A gap from dropping squares of the density: 6 electrons in 4 orbitals of diaminocarbene

Diaminocarbene (CH₄N₂, SMILES N[C]N, with its heavy atoms numbered from the left). Bond lengths in Å: N1–C, C–N3 1.33. We keep 6 electrons in 4 delocalized RHF/cc-pVDZ orbitals, named by their main parts, and freeze the other 18. Filled in the mean field: 1 = π(N1–C) + π(C–N3), 2 = sp(C), 3 = π(N1–C) − π(C–N3). Empty: 4 = π*(N1–C–N3).
H = Σ h_pq E_pq + ½ Σ (pq|rs) (E_pq E_rs − δ_qr E_ps), where E_pq = a†_p↑ a_q↑ + a†_p↓ a_q↓. It is defined by these rounded integrals, in millihartree, with h_pq = h_qp and (pq|rs) = (qp|rs) = (rs|pq). Any others are small, and are set to zero.
h11 = −2273, h22 = −2290, h33 = −2087, h44 = −2070, h14 = 147
(11|11) = 417, (11|22) = 344, (11|33) = 418, (11|44) = 416, (22|22) = 628, (22|33) = 297, (22|44) = 499, (33|33) = 441, (33|44) = 376, (44|44) = 541
(12|12) = 12, (13|13) = 171, (14|14) = 78, (23|23) = 2, (24|24) = 61, (34|34) = 63
(11|14) = 13, (22|14) = −97, (33|14) = 53, (44|14) = −75
(12|24) = −26, (13|34) = 97

The aim is a proved window on the lowest singlet level of one symmetry, with a gap that comes from an operator below H whose levels can be written down. The exact low levels and their states were computed first, by diagonalization. No proof relies on them, but they were used to pose the problem, and help to choose the symmetry, where to start, which bounds to try or keep and when to stop. A ket such as |u22d⟩ is the normalized, spin-adapted configuration with those occupations n1, n2, …, where u and d are single electrons that raise and lower the running spin by ½ (Condon–Shortley phases, creators in orbital order). Numbers are shown rounded, so 0.00 need not be exactly zero, and bounds are rounded outwards. Any number whose inputs aren't all shown comes from unrounded values, and a list of the lowest or largest may stop within a tie.

Setting up
Every term of H conserves the parity of n2 and of n3. E₁ ≤ E₂ ≤ … are the levels of H on the 5 singlet configurations of 6 electrons with n2 even and n3 even.
Measure energies from ⟨2220|H|2220⟩ = 2h11 + 2h22 + 2h33 + (11|11) + (22|22) + (33|33) + 4(11|22) + 4(11|33) + 4(22|33) − 2(12|12) − 2(13|13) − 2(23|23) = −2·2273 − 2·2290 − 2·2087 + 417 + 628 + 441 + 4·344 + 4·418 + 4·297 − 2·12 − 2·171 − 2·2 = −7948. The mean field of |2220⟩, F_pq = h_pq + Σ_r n_r [(pq|rr) − ½(pr|rq)], has F11 = −515, F22 = −394, F33 = −389 and F44 = 310, with the rest at most 1 in size.
The lowest diagonal energies:
  |2220⟩ at 0
  ⟨u22d|H|u22d⟩ = F44 − F11 − (11|44) + 2(14|14) = 310 + 515 − 416 + 2·78 = 565
  ⟨2022|H|2022⟩ = 2F44 − 2F22 + (22|22) + (44|44) − 4(22|44) + 2(24|24) = 2·310 + 2·394 + 628 + 541 − 4·499 + 2·61 = 703 (sp(C)² → π*²)
  |2202⟩ at 1002

A trial state for E₁
Let ψ be the normalized lowest state in a trial space of selected configurations, with the mean μ (an upper bound), the residual r = (H − μ)ψ and the variance σ² = |r|². Select |2220⟩. Then μ = 0.0 and σ² = 13800. Adding a configuration f, with residual r and Δ = H_ff − μ, should lower μ by the second-order gain √(Δ²/4 + r²) − Δ/2 ≈ r²/Δ. Each addition cancels its share of σ², but brings new residuals.
Candidates to add:
  |2202⟩: r = 63, Δ = 1002, gain 3.9, share 29%
  |2022⟩: r = 61, Δ = 703, gain 5.3, share 27%
  |0222⟩: r = 78, Δ = 1100, gain 5.5, share 44%
Add |0222⟩, the best one of these for μ. Then μ = −5.5 and σ² = 6280. Instead, |2202⟩ gives μ = −3.9, σ² = 8300; |2022⟩ gives μ = −5.3, σ² = 9800. If the first level is E and the second is at least β > μ, then ⟨(H − E)(H − β)⟩ ≥ 0 gives Temple's bound E ≥ μ − σ²/(β − μ), whose last term is the loss.

Dropping every square
For any occupations ν, put ρ_pp = n_p − ν_p and, for p < q, ρ_pq = E_pq + E_qp. With a and b running over these pairs, H = c + Σ u_a ρ_a + W, where W = ½ Σ (a|b) ρ_a ρ_b and u_pq = h_pq + Σ_r [ν_r (pq|rr) − ½(pr|rq)]. Any part of W with a positive definite matrix is a sum of squares and can be dropped, as in Onsager's argument.
Take ν from |2220⟩, so that u_pq = F_pq + ½ Σ_r (ν_r − 1)(pr|rq):
  u11 = −515 + ½(417 + 12 + 171 − 78) = −254
  u22 = −394 + ½(12 + 628 + 2 − 61) = −103.5
  u33 = −389 + ½(171 + 2 + 441 − 63) = −113.5
  u44 = 310 + ½(78 + 61 + 63 − 541) = 140.5
  u14 = 1 + ½(13 − 26 + 97 + 75) = 80.5
There W has the mean ½ Σ (pq|pq)⟨ρ_pq²⟩ = 78 + 61 + 63 = 202, so c = −202. The matrix (a|b) is positive definite, by an exact check, so W ≥ 0. That leaves the one-electron operator 740 + Σ u_pq E_pq. Rotating the orbitals within each symmetry to diagonalize u turns its diagonal into −269.8, −103.5, −113.5 and 156.3. The lowest fillings in this sector:
  2220, one singlet: 740 − 2·269.8 − 2·103.5 − 2·113.5 = −233.6
  1221, one singlet: −233.6 + 269.8 + 156.3 = 192.5
  2022, one singlet: −233.6 + 2·103.5 + 2·156.3 = 286.0
So E₁ ≥ −234 and E₂ ≥ 192. With β = 192, E₁ ≥ −5.5 − 6283/197.5 = −37.4.

Keeping the Coulomb terms
For a diagonal bound, keep back C = ½κ Σ (pp|qq) ρ_pp ρ_qq − ½η Σ ρ_pp² from W, and borrow ½ε ρ_pq² for each p < q, with ε large enough that the rest is positive definite given Σ ρ_pp = 0. Since ρ_pq is at most m = 2 − |n_p + n_q − 2| in size, H is at least the diagonal B = c + Σ u_pp ρ_pp + C − Σ |u_pq| m − ½ε Σ m². Scan 21 pairs of κ and η. With β for level 2 of B, these rows have the best pair and some others:
  κ = 0 and η = 0: ε = 0, β = 31.5
  κ = 0.5 and η = 0: ε = 75.5, β = −239
  κ = 0.8 and η = 0: ε = 305, β = −1270
  κ = 1 and η = 5: ε = 2963, β = −17170
  κ = 1 and η = 10: ε = 1442.5, β = −8067
  κ = 1 and η = 20: ε = 682.5, β = −3547
  κ = 1 and η = 40: ε = 302.5, β = −1347
With κ = 0 and η = 0, an exact check allows ε = 0, and B is lowest in this sector for these occupations:
  2220, one singlet: −202 + 0 + 0 − 161 + 0 = −363
  1221, one singlet: −202 + 394.5 + 0 − 161 + 0 = 31.5
  2022, one singlet: −202 + 488 + 0 + 0 + 0 = 286
So E₁ ≥ −363 and E₂ ≥ 31. With β = 31, E₁ ≥ −5.5 − 6280/36.5 = −178.
Keeping squares within bonds was also tried, and gives β = 36 (computed), so it isn't used. Treating the lowest few configurations exactly was also tried, and gives β = 251 in the best try (computed), but the simpler bounds above are kept.

Improving the trial state for E₁
Candidates to add:
  |2202⟩: r = 0.998·63 − 0.070·171 = 51, Δ = 1008, gain 2.6, share 41%
  |2022⟩: r = 0.998·61 − 0.070·12 = 60, Δ = 709, gain 5.0, share 57%
Add both. Then μ = −13.15 and σ² = 165. So E₁ ≥ −13.15 − 165/205 = −13.96.

Result
So E₁ lies in [−13.96, −13.15], a window of 0.81. Diagonalization gives E₁ = −13.452 and E₂ = 509 (computed).
Temple's loss with each β, for the states with σ² = 6280 and 165:
  no squares kept, β = 192: 32 and 0.80
  Coulomb terms, β = 31: 170 and 3.7
  the exact E₂, β = 509: 12 and 0.32

A second case: 6 electrons in 5 orbitals of diaminocarbene with the three bonds at N3 in one plane

Diaminocarbene (CH₄N₂, SMILES N[C]N, with its heavy atoms numbered from the left), with the three bonds at N3 in one plane. Bond lengths in Å: N1–C, C–N3 1.33; N3–H6 1.02. We keep 6 electrons in 5 localized RHF/6-31G* orbitals, and freeze the other 18. Filled in the mean field: 1 = σ(N3–H6), 2 = π(C–N3), 3 = π(N1–C). Empty: 4 = π*(N1–C–N3), 5 = σ*(N3–H6).
Now H has these integrals:
h11 = −3037, h22 = −2544, h33 = −2000, h44 = −1759, h55 = −1979, h15 = −312, h23 = −32, h24 = −199, h34 = 35
(11|11) = 761, (11|22) = 521, (11|33) = 228, (11|44) = 319, (11|55) = 678, (22|22) = 595, (22|33) = 251, (22|44) = 395, (22|55) = 486, (33|33) = 595, (33|44) = 396, (33|55) = 221, (44|44) = 540, (44|55) = 309, (55|55) = 665
(12|12) = 41, (14|14) = 9, (15|15) = 170, (23|23) = 5, (24|24) = 70, (25|25) = 21, (34|34) = 70, (45|45) = 6
(11|15) = 54, (11|23) = −11, (11|24) = 101, (11|34) = −26, (22|15) = 127, (22|23) = −6, (22|24) = 92, (22|34) = −45, (33|15) = 14, (33|23) = −6, (33|24) = −45, (33|34) = 92, (44|15) = 59, (44|23) = 20, (44|24) = −53, (44|34) = −53, (55|15) = 18, (55|23) = −9, (55|24) = 90, (55|34) = −25
(12|13) = −3, (12|14) = 18, (12|25) = 24, (12|35) = −2, (12|45) = 12, (13|14) = −2, (13|25) = −2, (13|45) = −1, (14|25) = 11, (14|35) = −1, (14|45) = 6, (15|23) = −4, (15|24) = 39, (15|34) = −13, (23|24) = −14, (23|34) = −14, (24|34) = 8, (25|35) = −2, (25|45) = 10, (35|45) = −1

The aim is a proved window on the lowest singlet level of one symmetry, with a gap that comes from an operator below H whose levels can be written down. Again the exact levels and states were used to pose the problem, and help to choose the symmetry, where to start, which bounds to try or keep and when to stop.

Setting up
Every term of H conserves the parity of n1 + n5. E₁ ≤ E₂ ≤ … are the levels of H on the 28 singlet configurations of 6 electrons with n1 + n5 even.
Measure energies from ⟨22200|H|22200⟩ = 2h11 + 2h22 + 2h33 + (11|11) + (22|22) + (33|33) + 4(11|22) + 4(11|33) + 4(22|33) − 2(12|12) − 2(23|23) = −2·3037 − 2·2544 − 2·2000 + 761 + 595 + 595 + 4·521 + 4·228 + 4·251 − 2·41 − 2·5 = −9303. The mean field of |22200⟩ has F11 = −819, F22 = −451, F33 = −452, F44 = 312, F55 = 600 and F23 = −63, with the rest at most 1 in size.
The lowest diagonal energies:
  |22200⟩ at 0
  ⟨22ud0|H|22ud0⟩ = F44 − F33 − (33|44) + 2(34|34) = 312 + 452 − 396 + 2·70 = 508 (π(N1–C) → π*)
  ⟨2u2d0|H|2u2d0⟩ = F44 − F22 − (22|44) + 2(24|24) = 312 + 451 − 395 + 2·70 = 508 (π(C–N3) → π*)
  |2ud20⟩ at 881, |u220d⟩ at 1081

A trial state for E₁
Select |22200⟩. Then μ = 0.0 and σ² = 44840.
Candidates to add:
  |22020⟩ (π(N1–C)² → π*²): r = 70, Δ = 1219, gain 4.0, share 11%
  |20220⟩ (π(C–N3)² → π*²): r = 70, Δ = 1221, gain 4, share 11%
  |ud2ud⟩: r = −50, Δ = 1316, gain 1.9, share 6%
  |02202⟩ (σ² → σ*²): r = 170, Δ = 1892, gain 15, share 64%
Add |22020⟩, |20220⟩ and |02202⟩, the best three of these for μ. Then μ = −22.9 and σ² = 5490.

Dropping every square
Take ν from |22200⟩, so that u_pq = F_pq + ½ Σ_r (ν_r − 1)(pr|rq):
  u11 = −819 + ½(761 + 41 − 9 − 170) = −507.5
  u22 = −451 + ½(41 + 595 + 5 − 70 − 21) = −176
  u33 = −452 + ½(5 + 595 − 70) = −187
  u44 = 312 + ½(9 + 70 + 70 − 540 − 6) = 113.5
  u55 = 600 + ½(170 + 21 − 6 − 665) = 360
  u15 = 0 + ½(54 + 24 − 6 − 18) = 27
  u24 = 1 + ½(18 + 92 − 14 + 53 − 10) = 70.5
  u34 = 1 + ½(−2 − 14 + 92 + 53 + 1) = 66
  u23 = −73.5
There W has the mean ½ Σ (pq|pq)⟨ρ_pq²⟩ = 9 + 170 + 70 + 21 + 70 = 340, so c = −340. The rounded matrix (a|b) is positive definite, by an exact check, once 1 is added to each (pq|pq) with p < q. As ρ_pq² ≤ 4, this shows that W ≥ −½·1·4·10 = −20. That leaves the one-electron operator 1381 + Σ u_pq E_pq. Rotating the orbitals within each symmetry to diagonalize u turns its diagonal into −508.3, −108.0, −278.9, 137.3 and 360.8. The lowest fillings in this sector:
  22200, one singlet: 1381 − 2·508.3 − 2·107.96 − 2·278.9 = −409.3
  21210, one singlet: −409.34 + 107.96 + 137.33 = −164.05
  22110, one singlet: −409.3 + 278.9 + 137.3 = 6.9
So E₁ ≥ −410 and E₂ ≥ −165. With β = −165, which isn't above μ, there's no bound yet.

Keeping squares within bonds
To keep more, split the orbitals into pieces, and keep back from W some squares within single pieces. Borrow ½ε ρ_pq² for each pair across pieces, with ε the least whole number that makes the rest positive definite given Σ ρ_pp = 0. For such a pair u ρ_pq − ½ε ρ_pq² ≥ −(|u| + ε) m, where m can be n_p + n_q, 2 or 4 − n_p − n_q, and we take these for ν_p + ν_q below, at and above 2. What remains is a sum of independent pieces, whose levels add.
The pieces are (1,5), (2,4) and orbital 3. With nothing kept, ε = 1 and level 2 is β = −279, with three electrons in (2,4) and one electron in orbital 3. Each round scans a grid of multiples for each square, and a grid of changes to all of them at once. Each row is the best of one scan.
Changing these multiples of squares, with any others as they were (a negative one is borrowed):
  45(ρ15 − 0.1(ρ55 − ρ11))²: ε = 1, β = −193
  5(−0.8ρ24 + ρ44 − ρ22)²: ε = 1, β = −261
  −100(ρ11 + ρ55)²: ε = 1, β = −279
  10(ρ22 + ρ44)²: ε = 1, β = −269
  10ρ33²: ε = 1, β = −269
  10(ρ15 − 0.1(ρ55 − ρ11))² and 10(−0.8ρ24 + ρ44 − ρ22)²: ε = 3, β = −248
Keep 45(ρ15 − 0.1(ρ55 − ρ11))². Level 2 then has three electrons in (2,4) and one electron in orbital 3.
Changing these multiples of squares:
  50(ρ15 − 0.1(ρ55 − ρ11))²: ε = 2, β = −195
  5(−0.8ρ24 + ρ44 − ρ22)²: ε = 2, β = −186
  −100(ρ11 + ρ55)²: ε = 1, β = −193
  −10(ρ22 + ρ44)²: ε = 1, β = −203
  10ρ33²: ε = 1, β = −183
  50(ρ15 − 0.1(ρ55 − ρ11))², 5(−0.8ρ24 + ρ44 − ρ22)², −25(ρ11 + ρ55)², −25(ρ22 + ρ44)² and −25ρ33²: ε = 2, β = −227
Keep 10ρ33². Level 2 then has three electrons in (2,4) and one electron in orbital 3.
Changing these multiples of squares:
  40(ρ15 − 0.1(ρ55 − ρ11))²: ε = 1, β = −192
  5(−0.8ρ24 + ρ44 − ρ22)²: ε = 2, β = −176
  −100(ρ11 + ρ55)²: ε = 1, β = −183
  −10(ρ22 + ρ44)²: ε = 1, β = −193
  0ρ33²: ε = 1, β = −193
  50(ρ15 − 0.1(ρ55 − ρ11))², 5(−0.8ρ24 + ρ44 − ρ22)², −25(ρ11 + ρ55)², −25(ρ22 + ρ44)² and −15ρ33²: ε = 2, β = −217
Keep 5(−0.8ρ24 + ρ44 − ρ22)². Level 2 then has three electrons in (2,4) and one electron in orbital 3.
Changing these multiples of squares:
  40(ρ15 − 0.1(ρ55 − ρ11))²: ε = 1, β = −173
  0(−0.8ρ24 + ρ44 − ρ22)²: ε = 1, β = −183
  −100(ρ11 + ρ55)²: ε = 1, β = −164
  −10(ρ22 + ρ44)²: ε = 2, β = −186
  0ρ33²: ε = 2, β = −186
  50(ρ15 − 0.1(ρ55 − ρ11))², 10(−0.8ρ24 + ρ44 − ρ22)², −50(ρ11 + ρ55)², −50(ρ22 + ρ44)² and −40ρ33²: ε = 4, β = −300
Keep −100(ρ11 + ρ55)². Level 2 then has three electrons in (2,4) and one electron in orbital 3.
Keeping 45(ρ15 − 0.1(ρ55 − ρ11))² + 5(−0.8ρ24 + ρ44 − ρ22)² − 100(ρ11 + ρ55)² + 10ρ33², an exact check allows ε = 1. The pairs across pieces take c to −480 and the u_pp to −505.5, −100.5, −111.5, 112.5 and 359. Each piece's levels, for 0, 1, 2, … electrons:
  (1,5): 613; 451, 1319; singlets 85, 1047, 1831 and triplet 866; 304, 1173; 320
  (2,4): 221; 97, 373; singlets −23, 259, 529 and triplet 233; 109, 385; 245
  orbital 3: 263; 121.5; 0
The lowest sums that can be a singlet:
  nothing excited: −480 + 84.7 − 23.1 + 0 = −418.4
  three electrons in (2,4) and one electron in orbital 3: −480 + 84.68 + 109.46 + 121.5 = −164.4
  the second singlet of (2,4): −480 + 84.68 + 258.57 + 0 = −136.75
So E₁ ≥ −419 and E₂ ≥ −165. With β = −165, which isn't above μ, there's no bound yet.

Keeping the Coulomb terms
Scan 21 pairs of κ and η. With β for level 2 of B, these rows have the best pair and some others:
  κ = 0 and η = 0: ε = 1, β = −394
  κ = 0.5 and η = 0: ε = 62, β = −857
  κ = 0.8 and η = 0: ε = 297, β = −3497
  κ = 1 and η = 5: ε = 6237, β = −86626.5
  κ = 1 and η = 10: ε = 3071.5, β = −42319.5
  κ = 1 and η = 20: ε = 1490, β = −20198.5
  κ = 1 and η = 40: ε = 701.5, β = −9199.5
With κ = 0 and η = 0, an exact check allows ε = 1, and B is lowest in this sector for these occupations:
  22200, one singlet: −340 + 0 + 0 − 327 − 12 = −679
  21210, one singlet: −340 + 289.5 + 0 − 334.5 − 9 = −394
  22110, one singlet: −340 + 300.5 + 0 − 330 − 9 = −378.5
So E₁ ≥ −679 and E₂ ≥ −394. With β = −394, which isn't above μ, there's no bound yet.

Giving the squares back to the lowest configurations
On |22200⟩, |2u2d0⟩, |22ud0⟩, |20220⟩, |2ud20⟩, |22020⟩ and |u220d⟩, B is −679, −394, −378.5, −115, −96.5, −84 and 191.5, whereas H_ff is 0, 508, 508, 1221, 881, 1219 and 1081. On the rest, B ≥ 440. Of six such sets of lowest configurations that were tried, this one best combines a wide gap with a small matrix.
Let i and j run over a model space, and on the span of the other configurations let H be at least a diagonal matrix with entries b_f > e. Completing the square in their amplitudes folds them into the effective Hamiltonian M_ij = H_ij − Σ_f H_if H_fj/(b_f − e) (Löwdin's partitioning). As H − e has no more negative eigenvalues than M − e, and M falls as e rises, level k is at least the lesser of e and M's k-th eigenvalue.
Fold into |22200⟩, |2u2d0⟩, |22ud0⟩, |20220⟩, |2ud20⟩, |22020⟩ and |u220d⟩, with b_f = B_f and e = 320. This e is a round value near the best one, which was found numerically. The largest terms:
  |u2udd⟩: couplings −21, 2.4, 48, 0, −48, −23, 1.2; H_ff = 1473.5, b_f − e = 164
  |u202d⟩: couplings 0, 0, −25, 0, −6, 119, 70; H_ff = 2297, b_f − e = 466.5
  |uu2dd⟩: couplings 48, −61, 2.4, 68, 16, 0, −2.4; H_ff = 1492, b_f − e = 148.5
  |ud2ud⟩: couplings −50, 61, −4.2, −15, −7.8, 0, 13; H_ff = 1316, b_f − e = 148.5
  |u022d⟩: couplings 0, 67, 0, −167, −6, 0, 70; H_ff = 2335, b_f − e = 435.5
  |02202⟩: couplings 170, 0, 0, 0, 0, 0, −51; H_ff = 1892, b_f − e = 736
  |0u2d2⟩: couplings 0, 170, 0, 0, 0, 0, 67; H_ff = 2433, b_f − e = 1021
Then:
  M11 = 0 − 170²/736 − 50²/148.5 − 48²/148.5 − … = −80
  M22 = 508 − 170²/1021 − 61²/148.5 − 61²/148.5 − … = 416
  M33 = 508 − 170²/1036.5 − 48²/164 − 36²/164 − … = 449
  M44 = 1221 − 167²/435.5 − 68²/148.5 − 170²/1300 − … = 1099
  M24 = −204 + 61·68/148.5 + 67·167/435.5 + 61·15/148.5 + … = −143
M's lower triangle:
  |22200⟩: −80
  |2u2d0⟩: 40, 416
  |22ud0⟩: 8, 62, 449
  |20220⟩: 41, −143, 17, 1099
  |2ud20⟩: −26, 6, 6, −46, 838.4
  |22020⟩: 66, 21, −189, 5, −42, 1162
  |u220d⟩: 23, 43, −19, 30, 3, −18, 1039.5
Its lowest eigenvalues are −90, 324, 466, 827 and 1039. So E₂ ≥ 320. With β = 320, E₁ ≥ −22.9 − 5490/343 = −39.0.

Improving the trial state for E₁
Candidates to add:
  |22ud0⟩: r = 0.056·204 + 0.993·1.4 − 0.056·20 = 11.7, Δ = 531, gain 0.26, share 2%
  |2u2d0⟩: r = 0.0557·204 + 0.993·1.4 − 0.056·20 = 11.63, Δ = 531, gain 0.255, share 2%
  |20202⟩: r = 0.993·21 − 0.088·41 − 0.056·6 = 17, Δ = 1483, gain 0.19, share 5%
  |u2udd⟩: r = −0.993·20.8 + 0.088·22.5 + 0.056·23 = −17.4, Δ = 1496, gain 0.20, share 6%
  |u2dud⟩: r = 0.993·14 − 0.088·11 − 0.056·11 = 12.3, Δ = 1259, gain 0.12, share 3%
  |uu2dd⟩ (σ π(C–N3) → π* σ*): r = 0.993·48.5 − 0.088·67.5 − 0.056·67.5 = 38.44, Δ = 1515, gain 0.975, share 27%
  |ud2ud⟩: r = −0.993·50 + 0.088·15 + 0.056·15 = −47.5, Δ = 1339, gain 1.7, share 41%
  |02022⟩: r = −0.05574·170 − 0.0882·70 = −15.65, Δ = 3128, gain 0.078, share 4%
  |00222⟩: r = −0.0557·170 − 0.088·70 = −15.6, Δ = 3202, gain 0.076, share 4%
Add all but |22ud0⟩, |u2dud⟩ and |02022⟩, the best six of these for the window. Then μ = −26.30 and σ² = 942. So E₁ ≥ −26.30 − 942/346 = −29.03. Choosing by gain gives μ = −26.40, σ² = 1280, E₁ ≥ −30.10. Choosing by share gives μ = −25.95, σ² = 1017, E₁ ≥ −28.89. From here, aim for a window of at most 0.5 on E₁.
The largest |r| are 16 on |02022⟩, 15 on |u022d⟩ and 12 on |u2dud⟩. Totals above each cut:
  above 10: four configurations, gain 0.46, share 74%
  above 5: seven configurations, gain 0.60, share 97%
  above 3: nine configurations, gain 0.62, share 99.3%
This step's goal is to bring the window on E₁ below 0.46. Of the cuts on |r| that were tried (10 and 5), take the highest that meets the goal. Add all above 5, which takes the trial space from 10 to 17 configurations. Then μ = −26.947 and σ² = 67.2. So E₁ ≥ −26.9468 − 67.2/347 = −27.141.

Result
So E₁ lies in [−27.141, −26.946], a window of 0.195. Diagonalization gives E₁ = −26.9874 and E₂ = 365 (computed).
Temple's loss with each β, for the states with σ² = 5490 and 67.2:
  no squares kept, β = −165: no bound
  squares within bonds, β = −165: no bound
  Coulomb terms, β = −394: no bound
  folding, β = 320: 16 and 0.19
  the exact E₂, β = 365: 14 and 0.17